Frustrated array of π junctions on the triangular bilayer: moment bootstrap

On the infinite triangular bilayer (one layer directly above the other), each site has a phase θ and an integer charge n = −i∂/∂θ. A site has 6 in-plane bonds and 1 interlayer bond. With θ_ij = θ_i − θ_j,
H = ½ Σ n_i² + (1/8) Σ_in-plane cos θ_ij + (1/8) Σ_interlayer cos θ_ij.
Bound the ground-state energy per site, e.

Bounds and proved ranges are rounded outwards (lower ends down, upper ends up). Gaps come from the rounded bounds.

A first lower bound is an uncertainty relation. Let C + iS = −(1/8) Σ_in-plane exp i(θ − θ_j) − (1/8) exp i(θ − θ_interlayer) around a site, so that C² + S² ≤ 49/64. For A = n − i(0.6)S, A†A ≥ 0 reads n² ≥ 0.6C − 0.36S². A site's energy is at least ½n² − ½C ≥ 0.18C² − 0.2C − 0.1378125, so e ≥ −0.194.

Trial states give the upper bounds 0 from mean-field theory, which has n = 0; −0.00848 from a product of clusters of 4 sites.

The bootstrap works with the moments of a large periodic lattice's ground state, which stays a ground state when averaged over the space group, complex conjugation, the global phase and (θ, n) → (−θ, −n). Let 1 be a neighbour of site 0 across an in-plane bond and 2 be a neighbour across an interlayer bond, with a prime for another such neighbour, and average over the choices. Products are Weyl-ordered. Then
e = ½⟨n²⟩ + (3/8)⟨cos(θ₀ − θ₁)⟩ + (1/16)⟨cos(θ₀ − θ₂)⟩.
Minimizing this under constraints that the ground state obeys gives a lower bound. For any operators O, the matrix ⟨O†O′⟩ is positive (positivity), and ⟨[H, O]⟩ = 0 (stationarity). As no O can lower the energy, the matrix G(O, O′) = ½⟨O†[H, O′] + O′†[H, O]⟩ is positive too (stability). For example,
⟨[H, n₀ exp i(θ₀ − θ₁)]⟩ = 1/16 + (5/16)⟨cos(θ₁ − θ₁′)⟩ + (1/16)⟨cos(θ₁ − θ₂)⟩ − ⟨n₀n₁ cos(θ₀ − θ₁)⟩ + ⟨n₀² cos(θ₀ − θ₁)⟩ − (1/16)⟨cos(2θ₀ − 2θ₁)⟩ − (5/16)⟨cos(2θ₀ − θ₁ − θ₁′)⟩ − (1/16)⟨cos(2θ₀ − θ₁ − θ₂)⟩ = 0
⟨[H, n₀ exp i(θ₀ − θ₂)]⟩ = 1/16 + (3/8)⟨cos(θ₁ − θ₂)⟩ − ⟨n₀n₂ cos(θ₀ − θ₂)⟩ + ⟨n₀² cos(θ₀ − θ₂)⟩ − (1/16)⟨cos(2θ₀ − 2θ₂)⟩ − (3/8)⟨cos(2θ₀ − θ₁ − θ₂)⟩ = 0
G(n, n) = −(3/8)⟨cos(θ₀ − θ₁)⟩ − (1/16)⟨cos(θ₀ − θ₂)⟩
G(exp(iθ), exp(iθ)) = 1/2
G(n exp(iθ), n exp(iθ)) = 1/8 + (3/2)⟨n²⟩ − (3/8)⟨cos(θ₀ − θ₁)⟩ − (1/16)⟨cos(θ₀ − θ₂)⟩
G(exp(iθ), n exp(iθ)) = 1/4 + ⟨n²⟩

The first rung is positivity for the operators 1, n₀, and n_j and exp ±iθ_0j for the 7 neighbours j of site 0. Later rungs add stationarity and stability, which grow with the moments in use, and these groups of operators (not counting any that the first rung has):
phases (26 operators): exp iθ within two steps
two-step (78 operators): exp iθ_ik for two-step paths ijk that contain site 0
doubles (14 operators): exp 2iθ_ij on bonds at site 0
kicks (44 operators): exp iθ_i times 1, n_i, n_j or exp iθ_ij on the same bonds
currents (28 operators): n_i exp ±iθ_ij there
Each dual certificate is checked in interval arithmetic. Its residual is controlled by a priori bounds from ⟨n²⟩ ≤ 0.88, which holds because e is at most the energy of n = 0.

Each row keeps the earlier constraints. Where there was a choice, the first column shows the gap that each candidate would leave, and the best was taken. Gaps to −0.00848 are relative to the best trial state's gain over the state n = 0, which is 0.00848.
gap if added | added | moments | largest matrix | e ≥ | gap | seconds (other candidates excluded)
– | first rung | 17 | 23 | −0.08545 | 908% | 0.01
phases 908%, two-step 563%, doubles 847%, kicks 415%, currents 417%, stationarity 908%, stability 908% | kicks | 55 | 44 | −0.04370 | 415% | 0.04
phases 380%, two-step 411%, doubles 415%, currents 415%, stationarity 396%, stability 413% | phases | 81 | 62 | −0.04070 | 380% | 0.06
two-step 380%, doubles 380%, currents 380%, stationarity 361%, stability 371% | stationarity | 81 | 62 | −0.03913 | 361% | 0.07
two-step 361%, doubles 361%, currents 360%, stability 334% | stability | 421 | 62 | −0.03684 | 334% | 0.5
two-step 332%, doubles 333%, currents 315% | currents | 421 | 62 | −0.03515 | 315% | 0.5
two-step 274%, doubles 312% | two-step | 682 | 129 | −0.03170 | 274% | 2
– | doubles | 770 | 143 | −0.03157 | 272% | 3
The last rung has 69 stationarity equations. Its gap is 330% without currents, 312% without two-step, 297% without stability, 288% without stationarity, 274% without doubles and still 272% without kicks or without phases.

Some optimal moments of the first and last rungs follow. They are uncertified, and quantities at an optimum use their unrounded values. Extremizing a moment on the last rung, with the energy held below the best trial state's, proves a range for it. A dash marks a first-rung moment that isn't in e.
moment | first rung | last rung | proved range
⟨n²⟩ | 0.09 | 0.09 | 0.02 to 0.22
⟨cos(θ₀ − θ₁)⟩ | −0.28 | −0.16 | −0.24 to −0.05
⟨cos(θ₀ − θ₂)⟩ | −0.42 | −0.27 | −0.45 to 0.12
⟨n₀n₁⟩ | – | −0.01 | −0.06 to 0.05
⟨cos(2θ₀ − 2θ₁)⟩ | – | 0.01 | −0.08 to 0.09
At the last optimum, G(exp(iθ), n exp(iθ))² ≤ G(exp(iθ), exp(iθ)) G(n exp(iθ), n exp(iθ)) reads 0.339² ≤ 0.500 × 0.334. In all, −0.03157 ≤ e ≤ −0.00848. Fitted to the last rung's moments, the operator A ≈ n₀ + 0.14i Σ_in-plane sin θ_0j + 0.18i Σ_interlayer sin θ_0j + 0.013i Σ_in-plane sin 2θ_0j + 0.019i Σ_interlayer sin 2θ_0j has ⟨A†A⟩ = 0.0016 before rounding, against 0.089 for its first term alone, so its square is a nearly tight constraint.

With kicks, phases, stationarity, stability and currents added, at other Josephson couplings:
factor | e ≥ | trial state's e | ⟨n²⟩
1/4 | −0.0018 | −0.0005 | 0.0028 to 0.0088
1/2 | −0.0074 | −0.0022 | 0.009 to 0.053
2 | −0.144 | −0.080 | 0.07 to 0.49
4 | −0.450 | −0.367 | 0.29 to 0.70